An SU(N) antiferromagnet on a graph of nine sites and ten bonds

Each site has one of N colours A, B, …, and Pᵢⱼ swaps two sites. Enclose the lowest eigenvalue E₀ of
  (a) H = 4P₁₂ + 4P₂₃ + P₂₄ + 4P₃₅ + P₃₆ + 3P₄₆ + P₄₇ + P₄₈ + P₆₈ + P₆₉, with N = 4
  (b) H = 4P₁₂ + P₂₃ + P₂₄ + 4P₃₅ + P₃₆ + 4P₄₆ + P₄₇ + P₄₈ + P₆₈ + P₆₉, with N = 4
  (c) H = 3P₁₂ + P₂₃ + P₂₄ + 4P₃₅ + 3P₃₆ + P₄₆ + 3P₄₇ + P₄₈ + 4P₆₈ + 4P₆₉, with N = 3
  (d) H = P₁₂ + 2P₂₃ + 4P₂₄ + P₃₅ + 4P₃₆ + P₄₆ + 2P₄₇ + P₄₈ + P₆₈ + 2P₆₉, with N = 3

Bounds are rounded outwards (lower ones down, upper ones up). Percentages come from the rounded numbers as printed.

(a) Each swap is ±1, so E₀ ≥ −21. A group of sites is classified by Young diagrams of at most N rows, written by their row lengths. The sum of the swaps of a new site with the group equals the content of the new box, its column minus its row (Jucys and Murphy). Too few colours forbid the lowest contents. Split H into the left sides of
  P₂₄ + P₄₆ + P₄₇ + P₄₈ ≥ −3: site 4's box has content at least 1 − N = −3
  P₃₆ + P₄₆ + P₆₈ + P₆₉ ≥ −3: site 6's box has content at least −3
  4P₁₂ + 4P₂₃ + 4P₃₅ + P₄₆ ≥ −13
The shared terms add up: 1 + 1 + 1 = 3 for P₄₆. So E₀ ≥ −19.

For an upper bound, take the antisymmetric states of colours ABCD on sites 1, 2, 3 and 5; ABCD on sites 4, 6, 8 and 9; B on site 7. A swap is −1 within a group, and between groups its mean is the chance that the two colours agree. So ⟨H⟩ = 4·(−1) + 4·(−1) + 1/4 + 4·(−1) + 1/4 + 3·(−1) + 1/4 − 1 − 1 − 1 = −69/4 = −17.25.

Hence −19 ≤ E₀ ≤ −17.25, a gap of 7.8% of the trial energy's depth below the spectrum's mean (at 21/4).

(b) Each swap is ±1, so E₀ ≥ −19. Split H into the left sides of
  P₂₄ + P₄₆ + P₄₇ + P₄₈ ≥ −3: site 4's box has content at least −3
  P₃₆ + P₄₆ + P₆₈ + P₆₉ ≥ −3: site 6's box has content at least −3
  4P₁₂ + P₂₃ + 4P₃₅ + 2P₄₆ ≥ −11
Here 2 + 1 + 1 = 4 for P₄₆. So E₀ ≥ −17.

For an upper bound, take the antisymmetric states of colours BC on sites 1 and 2; AD on sites 3 and 5; ABCD on sites 4, 6, 7 and 8; B on site 9. So ⟨H⟩ = 4·(−1) + 1/4 + 4·(−1) + 1/4 + 4·(−1) − 1 − 1 − 1 + 1/4 = −57/4 = −14.25.

Hence −17 ≤ E₀ ≤ −14.25, a gap of 14% of the trial energy's depth below the spectrum's mean (at 19/4).

(c) Each swap is ±1, so E₀ ≥ −25. Split H into the left sides of
  P₁₂ + P₂₃ + P₂₄ ≥ −2: site 2's box has content at least −2
  P₄₆ + P₄₇ + P₄₈ ≥ −2: site 4's box has content at least −2
  3(P₃₆ + P₆₈ + P₆₉) ≥ −6: site 6's box has content at least −2
  2P₁₂ + 4P₃₅ + 2P₄₇ + P₆₈ + P₆₉ ≥ −10
Here 2 + 1 = 3 for P₁₂, P₄₇; 1 + 3 = 4 for P₆₈, P₆₉. So E₀ ≥ −20.

For an upper bound, take the antisymmetric states of colours AB on sites 1 and 2; AC on sites 3 and 5; AC on sites 4 and 7; ABC on sites 6, 8 and 9. So ⟨H⟩ = 3·(−1) + 1/4 + 1/4 + 4·(−1) + 3·(1/3) + 1/3 + 3·(−1) + 1/3 + 4·(−1) + 4·(−1) = −95/6 ≤ −15.8333.

Hence −20 ≤ E₀ ≤ −15.8333, a gap of 17% of the trial energy's depth below the spectrum's mean (at 25/3).

(d) Each swap is ±1, so E₀ ≥ −19. Split H into the left sides of
  P₁₂ + P₂₃ + P₂₄ ≥ −2: site 2's box has content at least −2
  P₂₃ + P₃₅ + P₃₆ ≥ −2: site 3's box has content at least −2
  P₂₄ + P₄₇ + P₄₈ ≥ −2: site 4's box has content at least −2
  P₃₆ + P₄₆ + P₆₉ ≥ −2: site 6's box has content at least −2
  P₃₆ + P₆₈ + P₆₉ ≥ −2: site 6's box has content at least −2
  2P₂₄ + P₃₆ + P₄₇ ≥ −4
Here 2 + 1 + 1 = 4 for P₂₄; 1 + 1 + 1 + 1 = 4 for P₃₆; 1 + 1 = 2 for P₄₇, P₂₃, P₆₉. So E₀ ≥ −14.

For an upper bound, take the antisymmetric states of colours AB on sites 1 and 8; ABC on sites 2, 4 and 7; ABC on sites 3, 6 and 9; C on site 5. So ⟨H⟩ = 1/3 + 2·(1/3) + 4·(−1) + 1/3 + 4·(−1) + 1/3 + 2·(−1) + 1/3 + 1/3 + 2·(−1) = −29/3 ≤ −9.6666.

Hence −14 ≤ E₀ ≤ −9.6666, a gap of 27% of the trial energy's depth below the spectrum's mean (at 19/3).